Stark shift of 2,5-dimethyloxazole at 40 kV/cm

Treat 2,5-dimethyloxazole (SMILES Cc1cnc(C)o1) as a rigid rotor with principal axes a, b and c, ignoring nuclear spin. Its calculated dipole (B3LYP/def2-SVPD) is 1.07 D along the a axis and 1.48 D along the b axis. With no angular momentum about the field, a state is a function of the field's direction n = (x, y, z) in the frame (a, b, c). In GHz, with its rounded rotational constants, a coupling of 0.5034 per D·kV/cm and L = −i n×∇ on the unit sphere,

H = 6.61 L_x² + 2.14 L_y² + 1.65 L_z² − 21.5x − 29.8y.

Bound its lowest eigenvalue E, and how well 40 kV/cm orients the dipole. All claims are about this model, not about experiment.

Bounds, including derived ones and any figure marked "at least", are rounded outwards (lower ones down, upper ones up), and the field term's minimum is rounded down. Gaps and percentages come from the printed bounds.

The field term alone gives E ≥ −36.7463. To use the kinetic energy, take Barta's bound E ≥ min Hψ/ψ with ψ = exp(k·n). The linear part of this local energy is (3.79k_x − 21.5)x + (8.26k_y − 29.8)y, when k_z = 0, and the rest is −6.61(n×k)_x² − 2.14(n×k)_y² − 1.65(n×k)_z². Cancelling the linear part, with k ≈ (5.67, 3.61, 0), proves E ≥ −155, worse than before. The better choice k = (1.3, 1.3, 0) has

Hψ/ψ ≈ −16.573x − 19.062y − 2.789x² + 5.577xy − 2.789y² − 14.788z².

Add 14.79(x² + y² + z² − 1), which is zero, and complete the squares:

12(x + 0.2323y − 0.6905)² + 11.35(y − 0.6699)² + 0.0025z² − 25.606.

Done in exact fractions, this gives E ≥ −25.61.

From above, k = (1.7, 1.7, 0) has |⟨n⟩| = coth 2|k| − 1/(2|k|) = 0.792161, with |k| = 2.40416, and energy (0.792161/2.40416)(1.895·1.7² + 4.13·1.7² − 21.5·1.7 − 29.8·1.7). Hence E ≤ −22.99.

For a convergent ladder, keep the spherical harmonics up to J, and within the rest replace the field term by its minimum, about −36.7463. That lowers H and leaves only shell J + 1 coupled; higher shells lie above 1.65(J + 2)(J + 3) − 36.7463. At J = 0 the coupled levels solve E = −21.5²/[3(−32.96 − E)] − 29.8²/[3(−28.49 − E)], the rest of shell 1 lies at −28.00, and the bound is the least of all these.

J | lower | Ritz (upper) | gap/|E| | time
0 | −42 | 0 | 181% | 3 ms
1 | −34 | −18 | 69% | 4 ms
2 | −25.5 | −22.3 | 14% | 5 ms
3 | −23.32 | −23.12 | 0.86% | 6 ms
4 | −23.2062 | −23.1973 | 0.038% | 6 ms
5 | −23.20238 | −23.20209 | 0.0012% | 7 ms
6 | −23.202278 | −23.202271 | 3.0×10⁻⁵% | 9 ms
7 | −23.202277 | −23.202275 | 8.6×10⁻⁶% | 10 ms

So the exponentials miss E by 10% from below and 0.91% from above, and the ladder passes them at J = 2 and J = 3. Second-order perturbation theory, −(21.5²/3.79 + 29.8²/8.26)/3 = −76.5, is too low by at least 53. Harmonic libration about the field, with quanta 11.01 and 19.32, gives half their sum less 36.7463, or −21.58, too high by at least 1.6. Taken alone, the dipole along a gives [−13.455, −13.454] and the dipole along b gives [−16.549, −16.548]; their sum is too low by at least 6.7.

E is concave in the field, and its slope against the relative field is −√(21.5² + 29.8²)⟨cos⟩, for the angle between dipole and field. At 39.6 and 40.4 kV/cm it is at least −22.9116 and −23.49335, against at most −23.20227 midway. So (−22.9116 + 23.20227)/0.01 ≤ √(21.5² + 29.8²)⟨cos⟩ ≤ (−23.20227 + 23.49335)/0.01, and for 2,5-dimethyloxazole ⟨cos⟩ lies in [0.7910, 0.7922]. The last Ritz state has ⟨n⟩ = (0.549, 0.58, 0), uncertified, for a dipole along (0.585, 0.811, 0). The next eigenvalue of this H, 3.79 above E without a field, lies in [−11.69258, −11.69256] by the last row's matrices, which is 11.5096 to 11.5098 above it.

Gaps and ratios use the printed bounds unless stated. Intermediate decimals and uncertified values are each rounded from full precision. The comparisons with E use the table's best bounds, which are tighter than the worked exponentials'.